Ground-state conditions on ⟨X⟩ for the transverse-field Ising antiferromagnet on the star lattice with centred triangles, J = (1, 1, 1), h = 1.2

Spins 1/2 with Pauli matrices X, Y, Z sit on the infinite star lattice with centred triangles. Its 2D cell has eight sites (A1 to A6, B1, B2), and A6(0,−1) is A6 shifted by (0,−1) cells. Each cell's 15 bonds form three symmetry classes:
class 1, J₁ = 1: A1–A2, A1–A3, A2–A3, A4–A5, A4–A6, A5–A6 (making triangles)
class 2, J₂ = 1: A1–A6(0,−1), A2–A4, A3–A5(−1,0) (making dimers)
class 3, J₃ = 1: A1–B1, A2–B1, A3–B1, A4–B2, A5–B2, A6–B2 (spokes, making three-arm stars)
H = Σ J ZᵢZⱼ − h Σ Xᵢ counts each bond once, with h = 1.2. Bound x(B), the mean of ⟨X⟩ over the B sites, from both sides, for every periodic state that has the least energy per site, e.

Bounds and ranges are rounded outwards (lower ends down, upper ends up). Widths and percentages come from the printed numbers.

Let z₁, z₂, z₃ be the means of ⟨ZZ⟩ over each class and x(A), x(B) those of ⟨X⟩ over each letter's sites. Then e = 0.75 z₁ + 0.375 z₂ + 0.75 z₃ − 0.9 x(A) − 0.3 x(B). A ground state is stationary, ⟨[H, O]⟩ = 0 for any local O. It is also stable, ⟨P†[H, P]⟩ ≥ 0, as no local operator P can lower its energy (Bratteli–Kishimoto–Robinson). Both conditions are linear in the state, so they survive averaging over symmetries.

Call B1 site 0 and its neighbours A1, A2, A3 sites 1 to 3. Then
  [H, Z₀]/2i = 1.2 Y₀
  [H, Y₀]/2i = −1.2 Z₀ − X₀Z₁ − X₀Z₂ − X₀Z₃
For P = aZ₀ + ibY₀, stability reads a²(1.2 x(B)) + 2ab(1.2) + b²(1.2 x(B) − 3z₃) ≥ 0 for all real a and b. So x(B) > 0 and, since |⟨ZZ⟩| ≤ 1, the determinant gives 1.2 x(B)² + 3x(B) ≥ 1.2. That alone proves x(B) ≥ 0.350.
Stationarity of Y₀Z₁, with equivalent strings merged, is
  −x(B) + 1.2 ⟨Y₀Y₁⟩ − 1.2 z₃ − 2⟨X₀Z₁Z₂⟩ = 0.

Any state bounds e from above. These repeat a unit along the given cell vectors, perhaps with commuting or disjoint gates on top, so that interval arithmetic can evaluate them on the infinite lattice.
optimized unit | repeated by | e ≤
eight unentangled spins | (1,0) (0,1) | −1.3053
eight spins with 15 commuting gates exp(−iθSᶻSᶻ), one a bond, in local axes | (1,0) (0,1) | −1.4248
one 16-site cluster | (1,0) (1,−2) | −1.4158
one 16-site cluster joined by three 4-site gates | (1,0) (1,−2) | −1.4513

The matrix ⟨P†Q⟩ over any list of operators is positive semidefinite in every state. A ground state averaged over symmetries keeps its energy, so entries can be equated under translations and 12 point operations, and many vanish or coincide by spin symmetries and time reversal. Optimizing over the remaining entries, or moments, is a semidefinite program, whose dual certificate is verified in interval arithmetic. Lists are centred on A1 and B1, with 1 included, and reach is the sum of an operator's sites' distances from the centre, in bonds. This positivity uses X, Y, Z to reach 3 (54+48); H's own bond strings to reach 5 (23+18); other Pauli strings on bonds to reach 3 (96+72); products of spins two steps apart to reach 2 (72+27). Stability uses X, Y, Z to reach 3 (54+48); bond strings to reach 1 (36+27). The equations come from those short products O of two listed operators whose commutator needs no new moment. Each row minimizes and maximizes x(B), and also e where no trial energy is assumed.
row | constraints | moments | equations | x(B) | width, of the possible 2 | e | seconds for x(B)
1 | positivity, and e at most the unentangled state's | 1207 | 0 | 0.304 to 1.000 | 35% | ≥ −1.4565 | 2
2 | positivity, and e at most the best trial state's | 1207 | 0 | 0.855 to 0.956 | 5.1% | ≥ −1.4565 | 2
3 | positivity and stationarity, with no trial state | 1207 | 82 | −0.922 to 0.929 | 93% | −1.4563 to 2.0725 | 2
4 | row 3, and stability for P on one site | 1207 | 82 | 0.672 to 0.929 | 13% | −1.4563 to −1.2328 | 2
5 | row 3, and stability for sums of one-site operators | 1279 | 104 | 0.783 to 0.928 | 7.3% | −1.4563 to −1.3323 | 2
6 | row 5, with bond strings in those sums | 1495 | 167 | 0.896 to 0.919 | 1.2% | −1.4563 to −1.4413 | 7
7 | row 6 without stationarity | 1495 | 0 | 0.884 to 0.929 | 2.3% | −1.4565 to −1.4375 | 6
8 | row 6, and e at most the best trial state's | 1495 | 167 | 0.901 to 0.919 | 0.90% | ≥ −1.4563 | 5
9 | row 8 with longer lists | 3541 | 303 | 0.907 to 0.916 | 0.45% | ≥ −1.4555 | 62

Row 9 takes X, Y, Z to reach 4 (84+66); H's own bond strings to reach 6 (29+27); other Pauli strings on bonds to reach 4 (120+72); three-spin products to reach 2 (162+81) for positivity and bond strings to reach 2 (63+54) for stability. The trial energy alone (row 2) leaves a window of 0.101, stability and stationarity alone (row 6) leave 0.023, and together (row 8) they leave 0.018. With no wavefunction at all, the conditions prove e ≤ −1.4413, which beats the unentangled state but not the best one.

The rows' certificates aren't printed. Row 9 gives the best lower bound on e, and a trial state the best upper one. So −1.4555 ≤ e ≤ −1.4513, which is 0.1460 to 0.1502 below the unentangled state's −1.3053. Diagonalizing 16 sites with periods (1,0) (1,−2) gives an uncertified −1.4576, which the lower bound rules out for the infinite lattice.
The result is 0.907 ≤ x(B) ≤ 0.916, from row 9. The unentangled state has 0.884, which is ruled out, and the best trial state has 0.906, which is ruled out. Row 8 also bounds other symmetry-averaged means:
mean | proved range
z₁ | −0.210 to −0.177
z₂ | −0.468 to −0.416
z₃ | −0.186 to −0.166
ZZ on A1–B2(0,−1) (2 steps apart) | 0.074 to 0.123
ZZ on A1–A4 (2 steps apart) | 0.074 to 0.149
ZZ on A1–B2 (3 steps apart) | −0.072 to 0.016

At other fields, row 6 needs no trial state to give:
h | x(B) | e | width of e's range, relative to its lower end
0.45 | 0.387 to 0.626 | −0.9519 to −0.7948 | 17%
0.7 | 0.618 to 0.821 | −1.0799 to −0.9970 | 7.7%
0.95 | 0.807 to 0.892 | −1.2549 to −1.2151 | 3.2%
1.45 | 0.928 to 0.936 | −1.6723 to −1.6671 | 0.31%
1.7 | 0.944 to 0.948 | −1.8969 to −1.8949 | 0.11%
2.2 | 0.962 to 0.963 | −2.3611 to −2.3606 | 0.021%